Cutting tetravinylethylene into fragments: lower bounds in the Hubbard model

The molecule is C₁₀H₁₂, with the SMILES C=CC(C=C)=C(C=C)C=C. Its 10 carbons, numbered in that order, have one π orbital each, and the nine bonds are 1–2–3–4–5, 6–7–8, 9–10, 3–6 and 6–9. The Hamiltonian is H = −t Σ hᵢⱼ + U Σ nᵢ↑nᵢ↓, where hᵢⱼ = Σσ (c†ᵢσ cⱼσ + h.c.) hops along a bond. Here t = 1 and U = 8, so energies are in units of t.

We bound E₀, the lowest energy of this finite lattice model with 10 π electrons, using interacting pieces of at most six atoms.

Bounds are rounded outwards (lower ones down, upper ones up). Gaps and percentages come from the printed numbers.

From above, the best determinant found, which breaks spin symmetry with |n↑ − n↓| up to 0.97, gives −2.211 and a Lanczos vector of spin 0 over 63,504 determinants gives E₀ ≤ −3.064, with a hopping energy of −5.81. For a lower bound, put xᵢ = nᵢ − 1 and qᵢ = xᵢ²/2. Since Σxᵢ = 0, the on-site terms equal 8Σqᵢ. If H is cut into pieces, E₀ is at least the sum of their lowest eigenvalues, each taken over all electron numbers N and spins S (Anderson's bound).

Start with the connected triples. Each term is shared equally among those of the 10 pieces that contain it. Like pieces share a row.

piece | how many | N, S | energy ≥
−h₁₂ − (1/3)h₂₃ + 8q₁ + (8/3)q₂ + (8/7)q₃ | 4 | 3, 1/2 | −0.72576
−(1/3)(h₂₃ + h₃₄) + (8/3)(q₂ + q₄) + (8/7)q₃ | 2 | 3, 1/2 | −0.31132
−(1/3)h₂₃ − (1/4)h₃₆ + (8/3)q₂ + (8/7)(q₃ + q₆) | 4 | 3, 1/2 | −0.29556

So E₀ ≥ −4×0.72576 − 2×0.31132 − 4×0.29556 = −4.70792. The pieces' ground states disagree: ⟨h₂₃⟩ is 0.41 in {1, 2, 3} but 0.88 in {2, 3, 6} (the symmetry-averaged trial state has 0.46), and ⟨q₃⟩ is 0.015 in {1, 2, 3} but 0.074 in {3, 4, 6} (the trial state has 0.046). Moving a little of a term to the piece where it contributes the higher energy raises the sum.

The next table tunes the shares, then adds a free-electron piece that spans the whole graph (its minimum is −Σ|one-electron levels|), and then lets overlapping pieces trade terms Sᵢ·Sⱼ, xᵢxⱼ and longer hops that cancel in the sum. A piece that lies inside a larger one is dropped.

pieces | how many | atoms in each | equal | tuned | free piece | trades | gap/hopping energy | seconds
bonds | 9 | 2 | −7.240 | −6.908 | −6.716 | −6.716 | 63% | 0.1
stars (an atom and its neighbours) | 6 | 3–4 | −4.190 | −3.394 | −3.394 | −3.336 | 4.7% | 0.4
connected triples | 10 | 3 | −4.708 | −3.757 | −3.757 | −3.697 | 11% | 0.4
connected sets of four | 14 | 4 | −4.717 | −3.394 | −3.394 | −3.297 | 4.0% | 1.1
bonds with all their neighbours | 5 | 5–6 | −4.363 | −3.248 | −3.248 | −3.190 | 2.2% | 6.1

For the bonds with all their neighbours, the three steps remove 86%, 0% and 4% of the equal shares' gap.

Here is a whole certificate on the bonds with all their neighbours, with the shares from the column “trades” rounded. One piece is left with no terms. Copies are images under the symmetries of H. A piece's slack is its mean in the symmetry-averaged trial state less its bound.

piece | copies | N, S | energy ≥ | slack
−h₁₂ − 0.83h₂₃ − 0.14h₃₄ − 0.24h₃₆ + 8q₁ + 7.85q₂ + 3.63q₃ + 0.14q₄ + 0.1q₆ − 0.63x₂x₃ + 0.16x₂x₆ + 0.59x₃x₄ − 0.07x₃x₆ − 0.23x₄x₆ − 0.06S₂·S₃ − 0.01S₂·S₄ − 0.09S₂·S₆ + 0.08S₃·S₄ + 0.13S₄·S₆ | 4 | 3, 1/2 or 7, 1/2 | −0.789 | 0.034
−0.03(h₂₃ + h₃₄ + h₆₇ + h₆₉) − 0.04h₃₆ + 0.01(q₂ + q₄ + q₇ + q₉) + 0.54(q₃ + q₆) + 0.04(x₂x₃ + x₃x₄ + x₆x₇ + x₆x₉) + 0.07(x₂x₆ + x₃x₇ + x₃x₉ + x₄x₆) + 0.28x₃x₆ − 0.02(S₂·S₃ + S₃·S₄ + S₆·S₇ + S₆·S₉) + 0.02(S₂·S₄ + S₇·S₉) − 0.04(S₂·S₆ + S₃·S₇ + S₃·S₉ + S₄·S₆) | 1 | 6, 0 | −0.068 | 0.024

So E₀ ≥ −4×0.789 − 0.068 = −3.224. The slacks of all copies add up to 0.160, which is this certificate's gap, and 85% of that lies in the piece on {1, 2, 3, 4, 6} and its images. The best entry in the table of all the cuts gives −3.190 ≤ E₀ ≤ −3.064.